Pairing of 5 active neutrons in the orbits above ⁵⁶Ni: quasi-spin bounds

Above a frozen core, the model keeps five levels (p3/2, f5/2, p1/2, g9/2, d5/2) at ε = 0, 0.8, 1.1, 3.5, 6 MeV, with room for 2, 3, 1, 5, 3 time-reversed pairs. Of the 5 neutrons, one in p3/2 stays unpaired (seniority 1), and its fixed energy 0 is left out. With p_j pairs in level j, and S₊ = Σ S_j₊ creating a pair in any state,
H = 1.6 p₂ + 2.2 p₃ + 7 p₄ + 12 p₅ − G S₊S₋, G = 0.5 MeV.
Bound the lowest energy E in this sector.

Bounds are rounded outwards (lower ones down, upper ones up), and the terms that go into them to the safe side. Gaps come from the printed numbers, unless stated otherwise.

Blocking leaves Ω = 1, 3, 1, 5, 3 places for 2 pairs. The levels are quasi-spins 1/2, 3/2, 1/2, 5/2, 3/2, with S_j₊S_j₋ = p_j(Ω_j − p_j + 1). The Fermi sea p = (1, 1, 0, 0, 0) gives E ≤ 1.6 − 0.5·(1·1 + 1·3) = −0.4. The total quasi-spin is ≤ 13/2, so its Casimir gives S₊S₋ ≤ 2·12 = 24 and E ≥ 1.6 − 0.5·24 = −10.4. The state φ that attains 24 fills each level to 2/13, and has energy (2/13)·78 − 12 ≤ 0.00.

Schur complement. The state φ draws 2 of 13 places without replacement, so its energy variance is (2·11/12)·[689.52/13 − (78/13)²] ≤ 31.24. Orthogonal to φ the quasi-spin is ≤ 11/2, so S₊S₋ ≤ 1·11 and H ≥ 1.6 − 0.5·11 = −3.9. The lower root of (0 − E)(−3.9 − E) = 31.24 gives E ≥ −7.87.

Cauchy–Schwarz. With weights w = 0.187, 0.351, 0.102, 0.258, 0.102 of sum 1, S₊S₋ ≤ Σ S_j₊S_j₋/w_j, so H ≥ Σ f_j(p_j) with convex f_j:
f₁ = −(0.5/0.187) p(2 − p), increments −2.67
f₂ = 1.6 p − (0.5/0.351) p(4 − p), increments −2.67, 0.18, 3.02
f₃ = 2.2 p − (0.5/0.102) p(2 − p), increments −2.70
f₄ = 7 p − (0.5/0.258) p(6 − p), increments −2.69, 1.19, 5.06, 8.94, 12.81
f₅ = 12 p − (0.5/0.102) p(4 − p), increments −2.71, 7.10, 16.90
The 2 smallest increments end at −2.70 (next: −2.69) and give p = (0, 0, 1, 0, 1), so E ≥ 0 + 0 − 2.702 + 0 − 2.706 ≥ −5.41.

Two-level pieces. Write H as a sum of four pieces, each with one step of the spectrum and a share of G, so that E is at least the sum of their minima. With q pairs above level k, a piece is tridiagonal in q, for two quasi-spins that Perron–Frobenius makes maximal.
k | piece | quasi-spins | q | lowest ≥
1 | 1.6 q − 0.095 S₊S₋ | 1/2, 6 | 1 to 2 | 0.156
2 | 0.6 q − 0.045 S₊S₋ | 2, 9/2 | 0 to 2 | −0.532
3 | 4.8 q − 0.345 S₊S₋ | 5/2, 4 | 0 to 2 | −4.635
4 | 5 q − 0.015 S₊S₋ | 5, 3/2 | 0 to 2 | −0.273
Piece 1 has diagonal (0.365, 1.11) and off-diagonal −0.095·(√22). Shifted by −0.156, its pivots are 0.209, 0.0040 > 0.
Piece 2 has diagonal (−0.27, 0.015, 0.48) and off-diagonal −0.045·(√54, 8). Shifted by 0.532, its pivots are 0.262, 0.130, 0.012 > 0.
Piece 3 has diagonal (−2.76, 0.315, 4.77) and off-diagonal −0.345·(8, √70). Shifted by 4.635, its pivots are 1.88, 0.887, 0.015 > 0.
Summing all four, E ≥ −5.29.

Barta. No off-diagonal element of H is positive, so E is at least the least local energy Hψ/ψ of any ψ > 0. With the amplitude Π x_j^p_j on each placement of the 2 pairs, Hψ/ψ = Σ 2ε_j p_j − G[2 + (Σ p_j/x_j)(Σ (Ω_j − p_j) x_j)]. For x = 1, 0.6461, 0.565, 0.2844, 0.1873, the five lowest of the 13 fillings p and the highest are
(0, 0, 0, 0, 2): 24 − 0.5·(2 + 10.6781·5.1126) ≥ −4.297
(0, 0, 0, 2, 0): 14 − 0.5·(2 + 7.03235·4.9184) ≥ −4.294
(0, 1, 1, 0, 0): 3.8 − 0.5·(2 + 3.3177·4.2761) ≥ −4.294
(1, 1, 0, 0, 0): 1.6 − 0.5·(2 + 2.5478·3.8411) ≥ −4.294
(0, 2, 0, 0, 0): 3.2 − 0.5·(2 + 3.0955·4.195) ≥ −4.293
(1, 0, 0, 0, 1): 12 − 0.5·(2 + 6.3391·4.2999) ≥ −2.629
So E ≥ −4.297.

The projected BCS state (S₁₊ + 0.68 S₂₊ + 0.59 S₃₊ + 0.28 S₄₊ + 0.18 S₅₊)²|blocked⟩/2! has a squared norm of about 4.30, the t² coefficient of (1 + t) (1 + 0.4624 t)³ (1 + 0.3481 t) (1 + 0.0784 t)⁵ (1 + 0.0324 t)³. It has ⟨p⟩ ≈ 0.517, 0.891, 0.233, 0.287, 0.0721 and, from unrounded values, Σ 2ε_j⟨p_j⟩ ≤ 4.81101 and ⟨S₊S₋⟩ ≥ 17.78474, so E ≤ 4.81101 − 0.5·17.78474 ≤ −4.0813. Barta's least and greatest local energies Hψ/ψ for a converged ψ > 0 (13 components, 20 ms) give −4.0855 ≤ E ≤ −4.0854, with ⟨p⟩ ≈ 0.523, 0.886, 0.233, 0.287, 0.0712. That upper bound is a gain of 3.6854 MeV on the sea, of which this projected state misses 0.11%.

The column G = 0.5 gives the gap from each lower bound above to −4.0854, as a share of that gain. The other two use their own gains, and retuned, unrounded bounds.
method | G = 0.125 | G = 0.5 | G = 2 | time
Casimir | 1055% | 171% | 30% | <1 ms
Schur | 1560% | 103% | 2.0% | <1 ms
Cauchy–Schwarz | 226% | 36% | 13% | 50 ms
two-level pieces | 208% | 33% | 2.1% | 70 ms
Barta | 42% | 5.7% | 0.32% | 30 ms